Ground-state bootstrap of coupled anharmonic modes

On the whole of ℝ², with ħ = 1, H = ½(p_x² + p_y²) + V and
  V = x² + 0.1x⁴ + 0.5y² + 0.25y⁴ − 0.25x²y + xy.
Bound the ground energy E₀ on both sides.

Bounds, including derived ones, are rounded outwards (lower ones down, upper ones up). Widths and growth factors come from the printed numbers, and keep two significant digits.

The partial derivatives of V are
  V_x = 0.4x³ − 0.5xy + 2x + y
  V_y = y³ − 0.25x² + x + y
Stationarity, ⟨[H, O]⟩ = 0, gives
  O = xp_x: ⟨p_x²⟩ = 0.4⟨x⁴⟩ − 0.5⟨x²y⟩ + 2⟨x²⟩ + ⟨xy⟩
  O = yp_y: ⟨p_y²⟩ = ⟨y⁴⟩ − 0.25⟨x²y⟩ + ⟨xy⟩ + ⟨y²⟩
  O = p_x: 0.4⟨x³⟩ − 0.5⟨xy⟩ + 2⟨x⟩ + ⟨y⟩ = 0
  O = p_y: ⟨y³⟩ − 0.25⟨x²⟩ + ⟨x⟩ + ⟨y⟩ = 0
So E₀ = ⟨ε⟩, with ε = 0.3x⁴ + 0.75y⁴ − 0.625x²y + 2x² + 2xy + y².

Every state has ⟨O†O⟩ ≥ 0, and the ground state also has ⟨O†[H, O]⟩ ≥ 0, as O cannot lower its energy. For O = ∂_x + W, with a polynomial W, these are ⟨P⟩ ≥ 0 and ⟨N⟩ ≥ 0, where
  P = xV_x + W² − W_x, N = ½V_xx − 2WV_x + 0.5|∇W|², and likewise in the other variables.

From below:
  O = ∂_x + 0.04 + 1.4x + 0.4y + 0.05x² − 0.02y²: P₁ = 0.4025x⁴ − 0.002x²y² + 0.0004y⁴ + 0.14x³ − 0.46x²y − 0.056xy² − 0.016y³ + 3.964x² + 2.12xy + 0.1584y² + 0.012x + 0.032y − 1.3984
  O = ∂_y + 0.01 + 0.38x + 1.1y − 0.23x² + 0.06y²: P₂ = 0.0529x⁴ − 0.0276x²y² + 1.0036y⁴ − 0.1748x³ − 0.756x²y + 0.0456xy² + 0.132y³ + 0.1398x² + 1.836xy + 2.2112y² + 0.0076x − 0.098y − 1.0999
  ε − 0.5P₁ − 0.5P₂ = 0.0723x⁴ + 0.0148x²y² + 0.248y⁴ + 0.0174x³ − 0.017x²y + 0.0052xy² − 0.058y³ − 0.0519x² + 0.022xy − 0.1848y² − 0.0098x + 0.033y + 1.24915
This equals 1.19 + vᵀGv, where the positive pivots of G's Gaussian elimination show that it is a sum of squares:
  v = (y², x², y, x, 1), G = [0.248, 0.0074, −0.029, 0.0026, −0.102; 0.0074, 0.0723, −0.0085, 0.0087, −0.0334; −0.029, −0.0085, 0.0192, 0.011, 0.0165; 0.0026, 0.0087, 0.011, 0.0149, −0.0049; −0.102, −0.0334, 0.0165, −0.0049, 0.05915], pivots ≈ 0.25, 0.072, 0.015, 0.0039, 0.0039
Hence E₀ ≥ 1.19.

From above:
  O = ∂_x + 1.6x: N₃ = −1.28x⁴ + 1.6x²y − 5.8x² − 3.2xy − 0.25y + 2.28
  O = ∂_y + 1.8y: N₄ = −3.6y⁴ + 0.9x²y − 3.6xy − 2.1y² + 2.12
  −ε − 0.33N₃ − 0.28N₄ − 0.02V_x − 0.01V_y = 0.1224x⁴ + 0.258y⁴ − 0.008x³ − 0.155x²y − 0.01y³ − 0.0835x² + 0.074xy − 0.412y² − 0.05x + 0.0525y − 1.346
This equals −1.6 + vᵀGv:
  v = (y², xy, x², y, x, 1), G = [0.258, 0, −0.0177, −0.005, 0.0142, −0.221; 0, 0.0354, 0, −0.0142, −0.0307, 0.0184; −0.0177, 0, 0.1224, −0.0468, −0.004, −0.0592; −0.005, −0.0142, −0.0468, 0.03, 0.0186, 0.02625; 0.0142, −0.0307, −0.004, 0.0186, 0.0349, −0.025; −0.221, 0.0184, −0.0592, 0.02625, −0.025, 0.254], pivots ≈ 0.26, 0.035, 0.12, 0.0059, 0.0025, 0.0092
Hence E₀ ≤ 1.6.

Give weight 1 to x and y and weight 2 to each momentum. Both conditions, for all O up to a total weight, and stationarity, for products of two such O, form a semidefinite program in the moments. Its least and greatest ⟨H⟩ bound E₀, and its duals are checked exactly. The width between the bounds is relative to the zero-point energy, E₀ − min V ≈ 1.32.

constraints | free moments | lower | upper | width | seconds
⟨V⟩ with position moments only | 14 | −0.0001 | none | — | 0.01
weight 2, without ⟨O†[H, O]⟩ ≥ 0 | 11 | 1.20 | none | — | 0.03
weight 2 (8 operators) | 17 | 1.20 | 1.52 | 0.24 | 0.03
weight 3 (16 operators) | 35 | 1.31481 | 1.3232 | 0.0064 | 0.09
weight 4 (30 operators) | 52 | 1.3154370 | 1.315492 | 4.2×10⁻⁵ | 0.4
weight 5 (50 operators) | 85 | 1.31543929 | 1.31543933 | 3.0×10⁻⁸ | 2

Trial states give E₀ ≤ 1.360 (Hartree product) and E₀ ≤ 1.31543930 (44 oscillator states a variable). The bootstrap's upper bound passes the first at weight 3.

With constraints left out at weight 4, each bound's distance from the opposite end of the best interval, [1.31543929, 1.31543930], grows by the factor in brackets:

restriction | lower | upper
no product of two momenta | 1.315421 (×8.0) | 1.315527 (×1.7)
no O above weight 2 mixes variables | 1.315379 (×26) | 1.31605 (×12)
⟨O†[H, O]⟩ ≥ 0 only to weight 3, stationarity kept | 1.31485 (×260) | 1.3232 (×150)
no O of weight 4 acts on x | 1.315350 (×39) | 1.31644 (×19)
no O of weight 4 acts on y | 1.31493 (×220) | 1.3217 (×120)

The same constraints bound other means. The further columns are uncertified.

mean of | certified at weight 4 | a loose optimum at weight 2, without ⟨O†[H, O]⟩ ≥ 0 | Hartree product state
x | [−0.04482, −0.04474] | −0.054 | −0.022
y | [0.06430, 0.06445] | 0.063 | 0.052
x² | [0.35786, 0.35792] | 0.40 | 0.33
y² | [0.38761, 0.38786] | 0.49 | 0.36
xy | [−0.09397, −0.09387] | −0.14 | −0.0012
x⁴ | [0.37479, 0.37492] | 0.16 | 0.31
p_x² | [0.75061, 0.75064] | 0.70 | 0.77

The covariance of x and y is in [−0.09110, −0.09098], so they are anticorrelated. The variance of y is at least 0.383, so the dipole sum rule makes its polarizability at least 4 × 0.383² ≥ 0.586. The harmonic approximation min V + ½Σω, with min V ≈ 0 and ω ≈ 0.62, 1.62, gives 1.12, which is provably too low.